He⁺ in a hard sphere with a field gradient and a magnetic field

In atomic units and without spin, H = ½(p + A)² − 2/r + 0.06(2z² − x² − y²), with A = 0.45(−y, x, 0), in the continuum ball r < 3, with ψ = 0 at its wall. Enclose E, the lowest level with L_z = −1 and odd parity in z. Levels are counted within that sector.

Bounds are rounded outwards (lower ones and floors down, upper ones up). Gaps come from the printed numbers.

Split off U = 0.06(2z² − x² − y²) + 0.10125(x² + y²), which is at least −0.54 in the ball. The rest, including 0.45L_z, separates, and local energies bound its first levels:
level | orbital | at least | with U = −0.54
1 | 3d | 0.271 | −0.269
2 | 5g | 2.300 | 1.760
3 | 4d | 2.758 | 2.218
4 | 7i | 4.787 | 4.247

Try f = r²(3 − r)Y(2, −1), where Y(ℓ, m) are normalized spherical harmonics with Condon–Shortley signs.
  (2z² − x² − y²)Y(2, −1) = r²[(2/7)Y(2, −1) + (2√6/7)Y(4, −1)], and ⟨r²⟩ = 252/55.
  (x² + y²)Y(2, −1) = r²[(4/7)Y(2, −1) − (2√6/21)Y(4, −1)], and ⟨r²⟩ = 252/55.
With ⟨½p²⟩ = 2 and ⟨1/r⟩ = 1/2, ⟨H⟩ ≈ 2 − 1 − 0.45 + 0.078545 + 0.26509, so E ≤ 0.894, and the variance is 2.215. Temple's bound E ≥ ⟨H⟩ − variance/(ρ − ⟨H⟩) needs a floor ρ under level 2 but above ⟨H⟩, and 1.760 is one.

To raise it, replace U by sU − 0.54(1 − s), so that every level rises with s. A floor ρ for one level then stays valid at larger s. There, each negative root of (H − ρ)v = μ(H − ρ)²v in a basis gives a floor ρ + 1/μ for one of the levels below (Lehmann). With 56 polynomials, and each s chosen beforehand from their Ritz values:
s | floor used | new floors, from level 1 | seconds, given the matrices
1 | 4.247 for level 4 | 0.532, 2.651, 3.014 | 0.003
With ρ = 2.651 as the floor for level 2, the single function f gives E ≥ 0.8936 − 2.215/1.757 ≥ −0.4. Four orthogonal functions, each normalized, do better:
function | row of H | row of H² | coefficient
r²(3 − r)Y(2, −1) | 0.8936, 1.0893, 0.0896, 0 | 3.0134, 10.0887, 0.4634, 0.3232 | 50
r²(3 − r)(r − 21/10)Y(2, −1) | 1.0893, 3.9869, 0.0556, 0.0687 | 10.0887, 39.3893, 0.7226, 1.2535 | −12
r⁴(3 − r)Y(4, −1) | 0.0896, 0.0556, 3.4641, 2.1956 | 0.4634, 0.7226, 23.6537, 53.6896 | −3
r⁴(3 − r)(r − 33/14)Y(4, −1) | 0, 0.0687, 2.1956, 8.8853 | 0.3232, 1.2535, 53.6896, 187.4379 | 1
That mixture has ⟨H⟩ ≈ 1503.3166/2654 ≈ 0.5664, ⟨H²⟩ ≈ 1092.546/2654 ≈ 0.4117 and variance 0.0909, so 0.522 ≤ E ≤ 0.567.

Lehmann's lower bound is Temple's for the best mixture. Here it and Ritz's upper bound use polynomials in r, x, y and z that vanish at the wall, and Δ ≈ 2.12 is the distance to level 2.
degree | functions | Lehmann from 1.760 | Lehmann from 2.651 | Ritz | gap/Δ | seconds, given the matrices
3 | 1 | −1.7 | −0.4 | 0.9 | 0.61 | 0.003
4 | 2 | 0.489 | 0.523 | 0.549 | 0.012 | 0.003
5 | 4 | 0.5306 | 0.5323 | 0.5336 | 6.1e-4 | 0.003
6 | 6 | 0.53202 | 0.53246 | 0.53279 | 1.6e-4 | 0.004
7 | 9 | 0.532709 | 0.5327168 | 0.5327209 | 1.9e-6 | 0.003
9 | 16 | 0.532719808 | 0.532719825 | 0.532719848 | 1.1e-8 | 0.003

The best function has ⟨2z² − x² − y²⟩ ≈ 0.811 (f has 1.31) and ⟨x² + y²⟩ ≈ 2.02 (f has 2.62), and its largest weights are 0.9989 on Y(2, −1), 0.0010 on Y(4, −1) and 4.1e-7 on Y(6, −1) (uncertified).

Scaling the applied fields:
factor | steps in s | level 2's floor before | after | lower | upper
0.1 | 0 | 2.651 | 2.651 | 0.68447 | 0.68448
0.3 | 1 | 2.453 | 2.671 | 0.62260 | 0.62261
0.7 | 1 | 2.057 | 2.460 | 0.54735 | 0.54736
1 | 1 | 1.760 | 2.651 | 0.53271 | 0.53272
1.3 | 1 | 1.463 | 2.716 | 0.55161 | 0.55162